Two bosons and an impurity in a one-dimensional trap

Two identical bosons A of mass 2 and an atom B of mass 1 move on a continuous line, each in a harmonic trap with ħ = ω = 1. Pairs repel by gδ(x − x′), with g(AA) = 1 and g(AB) = 10. E is the lowest level of odd parity of the internal motion, without the centre of mass's ½.

Bounds are rounded outwards (lower ones down, upper ones up). Gaps come from the printed numbers.

In mass-scaled coordinates this is a plane oscillator, where a pair of reduced mass μ makes a δ line of strength γ = g√μ: 1√1 = 1.0000 for AA and 10√(2/3) = 8.1650 for AB. Each ordering fills a wedge of angle φ, with cos²φ = 1 × (2/3)/2² = 1/6 (65.905°) for AAB and cos²φ = (2/3) × (2/3)/1² = 4/9 (48.190°) for ABA. Free levels are 2, 4, 4, 6, 6, 6, 8, 8, …, and hard cores on all three pairs give 1 + 180°/65.905° in AAB, so 2 ≤ E ≤ 3.732.

In the free state with (1, 0) quanta along and across AA, √π V = 1.0000 + 2 × 8.1650 × 1/6 ≈ 3.722, so first order estimates 2 + 3.722/√π = 4.100, beyond even the hard-core value.

Weinstein weakens each line by letting it act on only n Hermite modes. With G their free resolvent, each negative eigenvalue of 1/γ + G(ε) is a level lifted above ε. Take ε = 2.77 and the mode x exp(−x²/2), which leaves 1.27 for the motion across. On one line G = Γ(−0.385)/2Γ(0.115) = −0.229957. Between lines whose directions differ by θ, √π G = Σⱼ C(2j, j) 4⁻ʲ cos²ʲ⁻¹θ (cos²θ − 2j sin²θ)/(2j + 2 − ε):
AA and AB, θ = 65.905°: √(1/6) × [−1/0.77 − (3/4)/1.23 − (19/96)/3.23 − (145/3456)/5.23 − 0.00823/7.23 + …], so the whole series gives G = −0.455843
AB and the other AB, θ = 180° − 48.190°: −√(4/9) × [−1/0.77 − (1/3)/1.23 − (8/27)/3.23 − (130/729)/5.23 − (70/729)/7.23 + …], so G = 0.646125.
On AA and the normalized sum of the AB modes (whose coupling to AA gains √2), 1/γ + G = [[1.000000 − 0.229957, −0.644659], [−0.644659, 0.122474 − 0.229957 + 0.646125]], with eigenvalues −0.00062 and 1.31. Of one free level under 2.77, none can stay, so E ≥ 2.77. At 2.82, [[0.826, −0.628], [−0.628, 0.570]] lifts zero of one, too few.

Rayleigh–Ritz with polynomials in each wedge's polar coordinates gives upper bounds. Gaps are relative to the shift from 2, about 0.783.
n | trial functions | lower | upper | gap | time
1 | 4 | 2.77 | 2.95 | 23% | 60 ms
2 | 12 | 2.7812 | 2.7849 | 0.47% | 70 ms
4 | 40 | 2.78270 | 2.78312 | 0.054% | 80 ms
8 | 84 | 2.782991 | 2.783082 | 0.012% | 0.11 s
16 | 180 | 2.783055 | 2.783077 | 0.0028% | 0.22 s
32 | 288 | 2.7830710 | 2.7830759 | 0.00063% | 0.48 s
So 2.7830710 ≤ E ≤ 2.7830759. Eight modes give 2.294 without AA (whose trial ⟨V⟩ is 0.343) and 2.392 without AB (whose trial ⟨V⟩ is 0.065).

The same methods enclose the other low levels of this symmetry.
level | free | bounds (lower at n = 8) | all cores hard
second | 4 | [4.71200, 4.71227] | 3 + 180°/65.905° ≈ 5.731 in AAB
third | 4 | [5.345309, 5.345315] | 1 + 360°/65.905° ≈ 6.462 in AAB
fourth | 6 | [6.66289, 6.66346] | 5 + 180°/65.905° ≈ 7.731 in AAB
fifth | 6 | [7.306701, 7.306726] | 3 + 360°/65.905° ≈ 8.462 in AAB
sixth | 6 | [7.799668, 7.799672] | 1 + 360°/48.190° ≈ 8.470 in ABA

Scaling all couplings:
g(AA), g(AB) | lower at n = 16 | upper
0.1, 1 | 2.1677472 | 2.1677477
0.5, 5 | 2.527662 | 2.527673
2, 20 | 3.077199 | 3.077222
10, 100 | 3.559940 | 3.559955